Bound states of a network with five attractive vertices and two leads

The wires are AD, BC, BF, CF, EF of length 1; AB, DE of length 2. Half-infinite leads start at B and D. A continuous ψ has the energy ∫ψ′² + Σαψ(vertex)², with α = −3/2 at A; α = −1 at F; α = −1/2 at C, D and E; α = 0 at B. Count the levels λ = −κ² below the continuum, and bound them.

Bounds on λ and κ are rounded outwards (lower ones down, upper ones up), and for the supersolution κ coth κℓ is rounded down and κ/sinh κℓ up. Percentages and factors come from the printed bounds, and are rounded up.

For given vertex values, named after the vertices, the least energy is approached with ψ linear on the wires and nearly constant on the leads:

5B²/2 + 3C²/2 + D² + E² + 2F² − AB − 2AD − 2BC − 2BF − 2CF − DE − 2EF
= (3/2)(C − 2B/3 − 2F/3)² + (11/6)(B − 3A/11 − 10F/11)² − (3/22)(A + 22D/3 + 10F/3)² + (25/3)(D − 3E/50 + 2F/5)² + (97/100)(E − 80F/97)² − (64/97)F².

With two negative squares, there are exactly two negative levels.

Cutting every wire at its midpoint lowers all levels, and forcing ψ = 0 at a vertex's neighbours raises the lowest. Either way, each attractive vertex is left at the centre of a star, whose κ solves one equation.

vertex | cut star | pinned star
A | κ[tanh(κ/2) + tanh(κ)] = 3/2, κ ≤ 1.133 | unbound: Σ1/ℓ = 3/2 ≥ 3/2
C | κ[2 tanh(κ/2)] = 1/2, κ ≤ 0.723 | unbound: Σ1/ℓ = 2 ≥ 1/2
D | κ[1 + tanh(κ/2) + tanh(κ)] = 1/2, κ ≤ 0.336 | unbound: Σ1/ℓ = 3/2 ≥ 1/2
E | κ[tanh(κ/2) + tanh(κ)] = 1/2, κ ≤ 0.602 | unbound: Σ1/ℓ = 3/2 ≥ 1/2
F | κ[3 tanh(κ/2)] = 1, κ ≤ 0.84 | unbound: Σ1/ℓ = 3 ≥ 1

So λ₁ ≥ −1.29. No pinned star binds, though the network does.

For given vertex values, the least energy plus κ²∫ψ² is a quadratic form. Its matrix Q has the diagonal α + κ×(leads) + Σκ coth κℓ and the off-diagonals −κ/sinh κℓ. At κ = 0.74, (κ coth κℓ, κ/sinh κℓ) is (1.176, 0.915) for ℓ = 1; (0.820, 0.356) for ℓ = 2. Rounded down and applied to (101, 22, 25, 46, 29, 28), Q gives

A: 0.496×101 − 0.356×22 − 0.915×46 = 0.174
B: 3.912×22 − 0.356×101 − 0.915×(25 + 28) = 1.613
C: 1.852×25 − 0.915×(22 + 28) = 0.55
D: 2.236×46 − 0.915×101 − 0.356×29 = 0.117
E: 1.496×29 − 0.356×46 − 0.915×28 = 1.388
F: 2.528×28 − 0.915×(22 + 25 + 29) = 1.244

Such a positive vector with no negative row (a supersolution) makes Q positive semidefinite, so λ₁ ≥ −0.5476. In general Q has one negative pivot for each level below −κ². Take the pivots from A to F.

At κ = 0.734 they are 0.490, 3.64, 1.62, 0.372, 1.15, 0.018, and at 0.733 the negative one is F's −0.021, so −0.5388 ≤ λ₁ ≤ −0.5372.
At κ = 0.349 they are 0.119, 1.22, 0.791, −30.3, 1.13, 0.0019, and at 0.348 the negative ones are D's −31 and F's −0.0011, so −0.12181 ≤ λ₂ ≤ −0.12110.

Against those upper bounds, κ² of the deepest cut stars overstates the binding energies by at most a factor of 2.4 and a factor of 5.9, and the supersolution, with κ set just above the numerical ground state's, overstates the first by at most 2.0%.

With R the inverse of the zero-energy form's matrix, changing one α by −1/Rᵥᵥ makes that form singular, and a level passes through zero.

vertex | α | Rᵥᵥ | the count becomes
A | −3/2 | −25/16 | 1 for α ≥ −43/50 ≈ −0.860
B | 0 | −1/4 | 1 for α ≥ 4
C | −1/2 | −17/16 | 1 for α ≥ 15/34 ≈ 0.441
D | −1/2 | −1/16 | 1 for α ≥ 31/2
E | −1/2 | 0 | 2 for every α
F | −1 | −97/64 | 1 for α ≥ −33/97 ≈ −0.340